Borromean windows of AAABC and its parts, in Yukawa wells

Particles move in the three-dimensional continuum at zero total momentum, with H = Σkᵢpᵢ² + gΣxᵢⱼ v(rᵢⱼ), p = −i∇ and v(r) = −exp(−r)/r. Here k = ħ²/2m is 1 for A, 1/10 for B and 1/3 for C, and x is 0.91 for AA, 1 for AB, 0.85 for AC and 0 for BC. Like particles are bosons. For AAA, AAB, AAC, ABC, AAAB, AAAC, AABC and AAABC, numbered as written, bound the critical g above which H has negative spectrum. Which can be bound while none of their parts is?

Bounds are rounded outwards (lower ones down, upper ones up), which can only narrow a proved window. The table's ratios come from the printed bounds, and are also rounded outwards.

Counting nodes at zero energy shows that p² + gv first binds at g₀ ∈ [1.6798, 1.6799]. So a pair binds at g₀(kᵢ + kⱼ)/x, which is in [3.691, 3.693] for AA, [1.847, 1.848] for AB and [2.634, 2.636] for AC.
If the kinetic energy T is at least Σaᵢⱼpᵢⱼ², with each pᵢⱼ conjugate to rᵢⱼ, then H ≥ 0 for g ≤ g₀ min(a/x). The naive shares (kᵢ + kⱼ)/(number of bodies − 1) drop each pair's overall motion, and Hall and Post's (kᵢ + kⱼ)(mᵢ + mⱼ)/Σm do not. Better still, take a simplex with squared edges Dᵢⱼ, put (Dⱼₗ − Dᵢₗ)/2Dᵢⱼ of each spectator's pₗ into pᵢⱼ, match T whenever pᵢ = −pⱼ and the rest vanish, and tune D until a is nearly proportional to x. Shares and their equations are exact rationals, used unrounded, and decimals of a/x are rounded down. In the other direction, a trial state has negative energy above g = ⟨T⟩/⟨−Σxv⟩.

AAA. For AA, the naive a/x = 1.098 gives 1.844, and Hall and Post's 1.465 gives 2.460. A Gaussian with ⟨r²⟩ ≈ 4.05 has ⟨T⟩ ≤ 2.224 and ⟨Σxv⟩ ≤ −0.5599, so its energy is negative from g = 3.973.

AAB. For AA and AB, the naive a/x = (1.098, 11/20) gives 0.923, and Hall and Post's (0.3663, 1.008) gives only 0.615. Edges D₁₂ = 48 and D₁₃ = 29 give p₁₂ = (p₁ − p₂)/2 and p₁₃ = (p₁ − p₃)/2 − (19/58)p₂. Matching needs
a₁₂ + 1.3698 a₁₃ ≈ 2
(1/4) a₁₂ + 1.0297 a₁₃ ≈ 1.1
so T ≈ 0.8042 p₁₂² + 0.8730 (p₁₃² + p₂₃²). Now a/x ≥ (0.8836, 0.8730), and nothing binds up to 1.466. A Gaussian with ⟨r²⟩ ≈ (5.96, 3.63) has ⟨T⟩ ≤ 1.386 and ⟨Σxv⟩ ≤ −0.5819, so its energy is negative from g = 2.382.

AAC. For AA and AC, the naive a/x = (1.098, 0.7843) gives 1.317, and Hall and Post's (0.8791, 1.254) gives 1.476. Edges D₁₂ = 32 and D₁₃ = 23 give p₁₂ = (p₁ − p₂)/2 and p₁₃ = (p₁ − p₃)/2 − (9/46)p₂. Matching needs
a₁₂ + (512/529) a₁₃ = 2
(1/4) a₁₂ + (578/529) a₁₃ = 4/3
so T = (142/135) p₁₂² + (529/540) (p₁₃² + p₂₃²). Now a/x ≥ (1.155, 1.152), and nothing binds up to 1.935. A Gaussian with ⟨r²⟩ ≈ (5.09, 3.70) has ⟨T⟩ ≤ 1.658 and ⟨Σxv⟩ ≤ −0.5291, so its energy is negative from g = 3.134.

ABC. For AB and AC, the naive a/x = (11/20, 0.7843) gives 0.923, and Hall and Post's (0.8642, 0.4481) gives only 0.752. Edges D₁₂ = 37, D₁₃ = 72 and D₂₃ = 57 give p₁₂ = (p₁ − p₂)/2 − (15/74)p₃, p₁₃ = (p₁ − p₃)/2 + (5/36)p₂ and p₂₃ = (p₂ − p₃)/2 + (35/114)p₁. Matching needs
a₁₂ + 0.1304 a₁₃ + 0.0372 a₂₃ ≈ 1.1
0.4938 a₁₂ + a₁₃ + 0.6513 a₂₃ ≈ 1.333
0.0884 a₁₂ + 0.4082 a₁₃ + a₂₃ ≈ 0.4333
so T ≈ 0.9899 p₁₂² + 0.8435 p₁₃² + 0.001535 p₂₃². Now a/x ≥ (0.9899, 0.9923), and nothing binds up to 1.662. A Gaussian with ⟨r²⟩ ≈ (3.37, 5.87, 4.68) has ⟨T⟩ ≤ 0.9866 and ⟨Σxv⟩ ≤ −0.3647, so its energy is negative from g = 2.706.

AAAB. For AA and AB, the naive a/x = (0.7326, 11/30) gives 0.615, and Hall and Post's (0.3381, 0.9307) gives only 0.567. Edges D₁₂ = 88 and D₁₄ = 53 give p₁₂ = (p₁ − p₂)/2 and p₁₄ = (p₁ − p₄)/2 − (35/106)(p₂ + p₃). Matching needs
(3/2) a₁₂ + 1.3784 a₁₄ ≈ 2
(1/2) a₁₂ + 1.0577 a₁₄ ≈ 1.1
so T ≈ 0.6676 (p₁₂² + p₁₃² + p₂₃²) + 0.7244 (p₁₄² + p₂₄² + p₃₄²). Now a/x ≥ (0.7336, 0.7243), and nothing binds up to 1.216. A Gaussian with ⟨r²⟩ ≈ (5.57, 3.38) has ⟨T⟩ ≤ 2.256 and ⟨Σxv⟩ ≤ −1.138, so its energy is negative from g = 1.983.

AAAC. For AA and AC, the naive a/x = (0.7326, 0.5228) gives 0.878, and Hall and Post's (0.7326, 1.045) gives 1.230. Edges D₁₂ = 39 and D₁₄ = 28 give p₁₂ = (p₁ − p₂)/2 and p₁₄ = (p₁ − p₄)/2 − (11/56)(p₂ + p₃). Matching needs
(3/2) a₁₂ + 0.9700 a₁₄ ≈ 2
(1/2) a₁₂ + 1.1843 a₁₄ ≈ 1.333
so T ≈ 0.8326 (p₁₂² + p₁₃² + p₂₃²) + 0.7743 (p₁₄² + p₂₄² + p₃₄²). Now a/x ≥ (0.9149, 0.9109), and nothing binds up to 1.530. A Gaussian with ⟨r²⟩ ≈ (4.84, 3.52) has ⟨T⟩ ≤ 2.649 and ⟨Σxv⟩ ≤ −1.068, so its energy is negative from g = 2.481.

AABC. For AA, AB and AC, the naive a/x = (0.7326, 11/30, 0.5228) gives 0.615, and Hall and Post's (0.2930, 0.8066, 0.4183) gives only 0.492. Edges D₁₂ = 115, D₁₃ = 72, D₁₄ = 106 and D₃₄ = 73 give p₁₂ = (p₁ − p₂)/2, p₁₃ = (p₁ − p₃)/2 − (43/144)p₂ − (11/48)p₄, p₁₄ = (p₁ − p₄)/2 − (9/212)p₂ + (1/212)p₃ and p₃₄ = (p₃ − p₄)/2 + (17/73)(p₁ + p₂). Matching needs
a₁₂ + 1.2756 a₁₃ + 0.5885 a₁₄ ≈ 2
(1/4) a₁₂ + 1.0406 a₁₃ + 0.2475 a₁₄ + 0.0714 a₃₄ ≈ 1.1
(1/4) a₁₂ + 0.5365 a₁₃ + 1.2093 a₁₄ + 0.5371 a₃₄ ≈ 1.333
0.1467 a₁₃ + 0.5095 a₁₄ + a₃₄ ≈ 0.4333
so T ≈ 0.6806 p₁₂² + 0.7434 (p₁₃² + p₂₃²) + 0.6307 (p₁₄² + p₂₄²) + 0.002930 p₃₄². Now a/x ≥ (0.7479, 0.7433, 0.7420), and nothing binds up to 1.246. A Gaussian with ⟨r²⟩ ≈ (5.31, 3.37, 4.79, 3.32) has ⟨T⟩ ≤ 1.876 and ⟨Σxv⟩ ≤ −0.9263, so its energy is negative from g = 2.026.

AAABC. For AA, AB and AC, the naive a/x = (0.5494, 11/40, 0.3921) gives 0.461, and Hall and Post's (0.2747, 0.7562, 0.3921) gives 0.461. Edges D₁₂ = 108, D₁₄ = 67, D₁₅ = 92 and D₄₅ = 58 give p₁₂ = (p₁ − p₂)/2, p₁₄ = (p₁ − p₄)/2 − (41/134)(p₂ + p₃) − (17/67)p₅, p₁₅ = (p₁ − p₅)/2 − (2/23)(p₂ + p₃) − (9/184)p₄ and p₄₅ = (p₄ − p₅)/2 + (25/116)(p₁ + p₂ + p₃). Matching needs
(3/2) a₁₂ + 1.2992 a₁₄ + 0.6890 a₁₅ ≈ 2
(1/2) a₁₂ + 1.0753 a₁₄ + 0.3042 a₁₅ + 0.0809 a₄₅ ≈ 1.1
(1/2) a₁₂ + 0.5736 a₁₄ + 1.3412 a₁₅ + 0.5120 a₄₅ ≈ 1.333
0.1819 a₁₄ + 0.6104 a₁₅ + a₄₅ ≈ 0.4333
so T ≈ 0.5627 (p₁₂² + p₁₃² + p₂₃²) + 0.6138 (p₁₄² + p₂₄² + p₃₄²) + 0.5203 (p₁₅² + p₂₅² + p₃₅²) + 0.004022 p₄₅². Now a/x ≥ (0.6183, 0.6138, 0.6121), and nothing binds up to 1.028. A Gaussian with ⟨r²⟩ ≈ (5.24, 3.29, 4.42, 2.81) has ⟨T⟩ ≤ 2.783 and ⟨Σxv⟩ ≤ −1.663, so its energy is negative from g = 1.674.

Sums of correlated Gaussians (their number and time in brackets) give upper bounds. A cluster also has negative spectrum once any part of it does, which gives the better upper bound 1.848 for ABC (from AB). The last column is the critical g relative to the g at which one of the cluster's pairs first binds, so it is at most 1.
cluster | critical g ≥ | ≤, small basis | ≤, large basis | ratio
AAA | 2.460 | 3.002 (8, 0.2 s) | 2.989 (32, 2.9 s) | [0.666, 0.810]
AAB | 1.466 | 1.765 (8, 0.1 s) | 1.738 (32, 1.3 s) | [0.793, 0.941]
AAC | 1.935 | 2.371 (8, 0.2 s) | 2.337 (32, 1.1 s) | [0.734, 0.888]
ABC | 1.662 | 1.868 (8, 0.2 s) | 1.855 (32, 0.8 s) | [0.899, 1.000]
AAAB | 1.216 | 1.591 (6, 0.3 s) | 1.563 (28, 5.2 s) | [0.658, 0.847]
AAAC | 1.530 | 2.030 (6, 0.3 s) | 1.995 (28, 6.4 s) | [0.580, 0.758]
AABC | 1.246 | 1.631 (10, 0.3 s) | 1.605 (48, 4.1 s) | [0.674, 0.869]
AAABC | 1.028 | 1.418 (6, 0.4 s) | 1.389 (28, 8.2 s) | [0.556, 0.753]
AAA is bound with no bound part for 2.989 < g ≤ 3.691. AAB is bound with no bound part for 1.738 < g ≤ 1.847. AAC is bound with no bound part for 2.337 < g ≤ 2.634. For ABC no window below the pair's 1.847 is proved. AAAB has negative spectrum before any pair does, but AAB is only excluded up to 1.466, so which of them binds first is undecided. AAAC has negative spectrum before any pair does, but AAC is only excluded up to 1.935, so which of them binds first is undecided. AABC has negative spectrum before any pair does, but AAB is only excluded up to 1.466, so which of them binds first is undecided. AAABC has negative spectrum before any pair does, but AAAB is only excluded up to 1.216, so which of them binds first is undecided.